Local energies for the three-state quantum Potts model on a pentagon

The bonds ⟨ij⟩ are 1–2, 1–5, 2–3, 3–4, 4–5. Each site has one of three colours. A bond with equal colours has energy J, and each change of one site's colour has amplitude −h. Enclose the lowest eigenvalue E₀ for
  J = 4; h = 1

Bounds are rounded outwards (lower ones down, upper ones up). Percentages come from the rounded numbers as printed.

No off-diagonal element is positive, so by Perron–Frobenius some ground state is nonnegative and has every symmetry. Up to the site permutations (1 2 3 4 5) and (1 2)(3 5), and renaming the colours, the amplitudes (with their weights) are ψ₁ on AAAAA (3), ψ₂ on AAAAB (30), ψ₃ on AAABB (30), ψ₄ on AAABC (30), ψ₅ on AABAB (30), ψ₆ on AABAC (30), ψ₇ on AABBC (30), ψ₈ on AABCB (30), ψ₉ on ABABC (30). The weight w counts the configurations that share an amplitude. H is symmetric for the squared norm Σ wψ², and ⟨H⟩ = Σ wψ(Hψ)/Σ wψ². On the amplitudes, H acts as
  (Hψ)₁ = 20ψ₁ − 10ψ₂
  (Hψ)₂ = −ψ₁ + 11ψ₂ − 2ψ₃ − 2ψ₄ − 2ψ₅ − 2ψ₆
  (Hψ)₃ = −2ψ₂ + 10ψ₃ − 2ψ₄ − ψ₅ − 2ψ₇ − ψ₈
  (Hψ)₄ = −2ψ₂ − 2ψ₃ + 8ψ₄ − 2ψ₇ − 2ψ₈ − 2ψ₉
  (Hψ)₅ = −2ψ₂ − ψ₃ + 2ψ₅ − 2ψ₆ − ψ₈ − 2ψ₉
  (Hψ)₆ = −2ψ₂ − 2ψ₅ + 4ψ₆ − 2ψ₇ − 2ψ₈ − 2ψ₉
  (Hψ)₇ = −2ψ₃ − 2ψ₄ − 2ψ₆ + 6ψ₇ − 2ψ₈
  (Hψ)₈ = −ψ₃ − 2ψ₄ − ψ₅ − 2ψ₆ − 2ψ₇ + 4ψ₈ − 2ψ₉
  (Hψ)₉ = −2ψ₄ − 2ψ₅ − 2ψ₆ − 2ψ₈ − 2ψ₉
The row sums are 10, 2, 2, −2, −6, −6, −2, −6, −10, so E₀ ≥ −10 (Gershgorin).

For any positive ψ, the lowest level is a weighted average of the entry-by-entry ratios Hψ/ψ, as the overlap of ψ with that nonnegative ground state shows. So the least ratio is a lower bound (Barta), while ⟨H⟩ is an upper bound. ψ = (1, 2, 2, 2, 3, 3, 2, 3, 5) gives Hψ = (0, 1, 2, −12, −19, −18, −8, −17, −32), with ratios of about 0, 0.5, 1, −6, −6.33, −6, −4, −5.67, −6.4. The least gives E₀ ≥ −32/5 = −6.4, and ⟨H⟩ = (60 + 120 − 720 − 1710 − 1620 − 480 − 1530 − 4800)/(3 + 120 + 120 + 120 + 270 + 270 + 120 + 270 + 750) = −3560/681 ≤ −5.2276.

ψ = (2, 3, 3, 5, 8, 8, 5, 8, 15) gives Hψ = (10, −17, −12, −28, −47, −46, −18, −45, −88), with ratios of about 5, −5.67, −4, −5.6, −5.875, −5.75, −3.6, −5.625, −5.87. The least gives E₀ ≥ −47/8 = −5.875, and ⟨H⟩ = (60 − 1530 − 1080 − 4200 − 11280 − 11040 − 2700 − 10800 − 39600)/(12 + 270 + 270 + 750 + 1920 + 1920 + 750 + 1920 + 6750) = −4565/809 ≤ −5.6427.

Hence −5.875 ≤ E₀ ≤ −5.6427, a gap of 4.1% of the trial energy's depth below the best unsymmetrized configuration (at 0). Numerically (uncertified) E₀ ≈ −5.6791, so the lower bound has 84% of the slack.